Two strictly correlated electrons in a dot of 10 squares

In the continuous plane, the density ρ is constant on unit squares, listed with their lowest corners: A (0,0) 0.05, B (1,0) 0.2, C (2,0) 0.2, D (3,0) 0.05, E (1,1) 0.35, F (2,1) 0.35, G (1,2) 0.3, H (2,2) 0.3, J (1,3) 0.1, K (2,3) 0.1. Pairs at distance d repel with w = 1/√(d² + 1). V is the least mean repulsion of any plan, a joint distribution of the 2 positions with density ρ.

Bounds on V are rounded outwards (lower ones down, upper ones up), and the constant κ is rounded up. Gaps come from the printed numbers.

With ∫rρ = (4, 3.5) and ∫r²ρ ≈ 16.93, the mean d² of a pair is at most about 2(16.93 − 28.25/2) = 5.61, which would need a fixed centre of mass. As w is falling and convex in d², V ≥ 0.388.

A plan on cell centres becomes a continuous one, with the same distances, when all particles slide together across their cells. This one gives V ≤ 0.472:
probability | cells | d² | repulsion, rounded
0.05 | AF | 5 | 0.408
0.2 | BH | 5 | 0.408
0.2 | CG | 5 | 0.408
0.05 | DE | 5 | 0.408
0.1 | EF | 1 | 0.707
0.1 | EH | 2 | 0.577
0.1 | EK | 5 | 0.408
0.1 | FG | 2 | 0.577
0.1 | FJ | 5 | 0.408

For a lower bound, take any plan and round each coordinate up or down at random, independently and without bias, to a mesh of spacing h. That adds a variance of h²/6 on average, so if w″ ≤ κ the repulsion rises by at most κh²/6 for each pair and axis, or κh²/3 in all. Here w″ peaks at d² = 1.5, and κ = 0.203 suffices. Whatever the plan, each cell's weight goes equally to its corners, giving node occupations m. So for any potential u on the nodes, the rounded plan costs at least the mesh bound, Σmu + min(repulsion − Σu), minimized over all their configurations. For h = 1, with an optimal u rounded:
y = 0, x = 0, 1, 2, 3, 4: m = 0.0125, 0.0625, 0.1, 0.0625, 0.0125; u = 0, 0.075, 0.114, 0.075, 0
y = 1, x = 0, 1, 2, 3, 4: m = 0.0125, 0.15, 0.275, 0.15, 0.0125; u = 0.075, 0.218, 0.293, 0.218, 0.075
y = 2, x = 1, 2, 3: m = 0.1625, 0.325, 0.1625; u = 0.257, 0.399, 0.257
y = 3, x = 1, 2, 3: m = 0.1, 0.2, 0.1; u = 0.182, 0.221, 0.182
y = 4, x = 1, 2, 3: m = 0.025, 0.05, 0.025; u = 0.075, 0.09, 0.075
Rounded down, Σmu is 0.4706 and the minimum is −0.0668, with particles at (2, 1) and (2, 3).

Finer meshes, with upper bounds from sliding plans across cells of side h (the best of which stands for V in gap/V), give
h | nodes | mesh bound | κh²/3, rounded up | V ≥ | V ≤ | gap/V | time
1 | 19 | 0.403 | 0.068 | 0.335 | 0.472 | 32% | 0.01 s
1/2 | 57 | 0.421 | 0.017 | 0.404 | 0.438 | 7.9% | 0.02 s
1/3 | 115 | 0.4256 | 0.0076 | 0.4180 | 0.4323 | 3.3% | 0.04 s
1/4 | 193 | 0.4267 | 0.0043 | 0.4224 | 0.4308 | 2.0% | 0.07 s
1/6 | 409 | 0.4275 | 0.0019 | 0.4256 | 0.4295 | 0.91% | 0.3 s
1/8 | 705 | 0.42791 | 0.00106 | 0.42685 | 0.42894 | 0.49% | 0.8 s

Averages over the finest plan (uncertified):
one electron in | its partner's position | distance
A, around (0.5, 0.5) | (2.4, 1.8) | 2.3
B, around (1.5, 0.5) | (2.3, 2.4) | 2.2
C, around (2.5, 0.5) | (1.7, 2.4) | 2.2
D, around (3.5, 0.5) | (1.6, 1.8) | 2.3
E, around (1.5, 1.5) | (2.8, 2.3) | 2.1
F, around (2.5, 1.5) | (1.2, 2.3) | 2.1
G, around (1.5, 2.5) | (2.5, 0.8) | 2.1
H, around (2.5, 2.5) | (1.5, 0.8) | 2.1
J, around (1.5, 3.5) | (2.2, 1.4) | 2.3
K, around (2.5, 3.5) | (1.8, 1.4) | 2.3